Barta bounds for the even (0,2) level of charges 3 and 2 in a plane at R = 4

An electron in ℝ² has H = −½Δ − 3/r_A − 2/r_B in atomic units, with A and B fixed 4 apart. With ξ = (r_A+r_B)/4 and η = (r_B−r_A)/4, the even (0,2) state is f(ξ)g(η), where f has no node and g has 2 nodes. We enclose its energy E without any integral.

Bounds are rounded outwards (lower ones down, upper ones up). Gaps come from the printed bounds.

For E = −(1/8)p², 2r_Ar_B(H−E) acts on fg as the sum of
X = −(ξ²−1)∂² − ξ∂ + p²(ξ²−1) − 20ξ and Y = −(1−η²)∂² + η∂ + p²(1−η²) − 4η.
X's lowest eigenvalue α and Y's third β grow with p and cancel at this level, so α + β ≥ 0 at some p proves E ≥ −(1/8)p². Barta's inequality, applied between the nodes, keeps them within the ranges of Xf/f and Yg/g for trial functions with the right numbers of nodes. These ratios have poles unless Xf and Yg vanish at the nodes.

From below, take p = 4.65, t = (ξ−1)/(ξ+1) in [0,1), and f = (ξ+1)^(1.66) e^(−4.65ξ)h(t). Then Xf/f has the term (9.3×2.16 − 20)ξ ≥ 0.088, and the rest is −16.268 − 1.926t − [t(1−t)²h″ + (0.5 − 17.28t − 1.82t²)h′]/h. Put h = exp(∫v dt) with v = 0.11. That makes the rest
−16.323 − 0.037t + 0.224t² − 0.012t³,
whose turning and end values are −16.323 at t = 0, −16.325 at 0.08 and −16.148 at 1. Adding the ξ term's 0.088, α ≥ −16.24.
Put g = (η+0.95)(η−0.94)exp(∫v dη) with v = ℓ + (η+0.95)(η−0.94)(−2.19 + 0.45η), where ℓ ≈ −0.396 + 4.154η has the least degree that makes Yg vanish at −0.95 and 0.94. Then Yg/g = 21.623 − 4η − 21.623η² − (1−η²)(6.162 + 7.264η + 8.450η² − 14.902η³ + 8.134η⁴ − 1.967η⁵ + 0.203η⁶) + η(1.559 + 3.730η − 2.186η² + 0.45η³) − (−2.275 − 7.083η − 14.773η² + 8.751η³ − 1.8η⁴), the last bracket coming from differentiating the factor (η+0.95)(η−0.94). That is
17.735 − 2.621η − 5.407η² + 11.229η³ + 2.566η⁴ − 12.935η⁵ + 7.931η⁶ − 1.967η⁷ + 0.203η⁸,
whose turning and end values are 29.322 at η = −1, 16.694 at −0.62, 17.973 at −0.17, 16.286 at 0.60 and 16.734 at 1. So β ≥ 16.28, α + β ≥ 0.04, and E ≥ −(1/8)(4.65)² ≥ −2.703. Here and below, coefficients are shown rounded, but each step and value uses the exact ones.

From above, take p = 4.58, and f = (ξ+1)^(1.6834) e^(−4.58ξ)h(t). Then Xf/f has the term (9.16×2.1834 − 20)ξ ≤ −0.000056, and the rest is −16.2616 − 1.9921t − [t(1−t)²h″ + (0.5 − 16.9532t − 1.8668t²)h′]/h. Put h = exp(∫v dt) with v = 0.1059. That makes the rest
−16.3146 − 0.2080t + 0.2201t² − 0.0112t³,
whose turning and end values are −16.3146 at t = 0, −16.3650 at 0.49 and −16.3137 at 1. Adding the ξ term's −0.000056, α ≤ −16.313.
Put g = (η+0.8934)(η−0.9387)exp(∫v dη) with v = ℓ + (η+0.8934)(η−0.9387)(−1.5566 + 0.4565η), where ℓ ≈ 0.8054 + 2.7678η has the least degree that makes Yg vanish at −0.8934 and 0.9387. Then Yg/g = 20.9764 − 4η − 20.9764η² − (1−η²)(6.9110 + 7.2116η + 0.7402η² − 5.8188η³ + 4.7297η⁴ − 1.4401η⁵ + 0.2084η⁶) + η(2.1108 + 2.4555η − 1.5773η² + 0.4565η³) − (−2.1568 − 9.7401η − 9.3862η² + 6.2678η³ − 1.826η⁴)
= 16.2222 + 0.6394η − 2.9639η² + 5.1853η³ − 1.7070η⁴ − 4.3787η⁵ + 4.5213η⁶ − 1.4401η⁷ + 0.2084η⁸,
whose turning and end values are 16.2751 at η = −1, 13.3896 at −0.77, 16.2691 at 0.19, 16.2633 at 0.40, 16.2762 at 0.75, 16.2749 at 0.88 and 16.2869 at 1. So β ≤ 16.287, α + β ≤ −0.026, and E ≤ −(1/8)(4.58)² ≤ −2.622.

At p = 4.65, α's floor −16.24 becomes −18.11 without the coefficient 0.11. At p = 4.65, β's floor 16.28 becomes 12.72 with the node −0.95 at −0.9, 7.18 with the node 0.94 at 0.89, −207.73 with the node 0.94 at 0.99, 13.33 without the coefficient −2.19 and 16.01 without the coefficient 0.45. Without (ξ+1)^(1.66), Xf/f would fall like −15.35ξ and give no bound.

Tuning p, the nodes and the polynomials in the two exponents, of the listed degrees in t and η, gives these bounds on E. It starts from a fit to the finite-difference results below. The slack is how far the floors lie under α and β at the true p.
degrees | lower | upper | gap/(−E) | slack under α, β | time
0, 2 | −3.23 | −2.35 | 33% | 2, 1 | 0.2 s
0, 3 | −2.99 | −2.60 | 15% | 2, 0.2 | 0.2 s
1, 4 | −2.663 | −2.629 | 1.3% | 0.0004, 0.1 | 0.3 s
1, 5 | −2.649 | −2.629 | 0.76% | 0.0004, 0.07 | 0.2 s
2, 6 | −2.6369 | −2.6324 | 0.17% | 3×10⁻⁵, 0.01 | 0.2 s
3, 8 | −2.6358 | −2.6339 | 0.072% | <10⁻⁶, 0.005 | 0.3 s
4, 10 | −2.63504 | −2.63460 | 0.017% | <10⁻⁶, 0.001 | 0.5 s

Finite differences, uncertified, give E ≈ −2.63480 and α = −β ≈ −16.31, with g vanishing at η ≈ −0.897 and 0.939.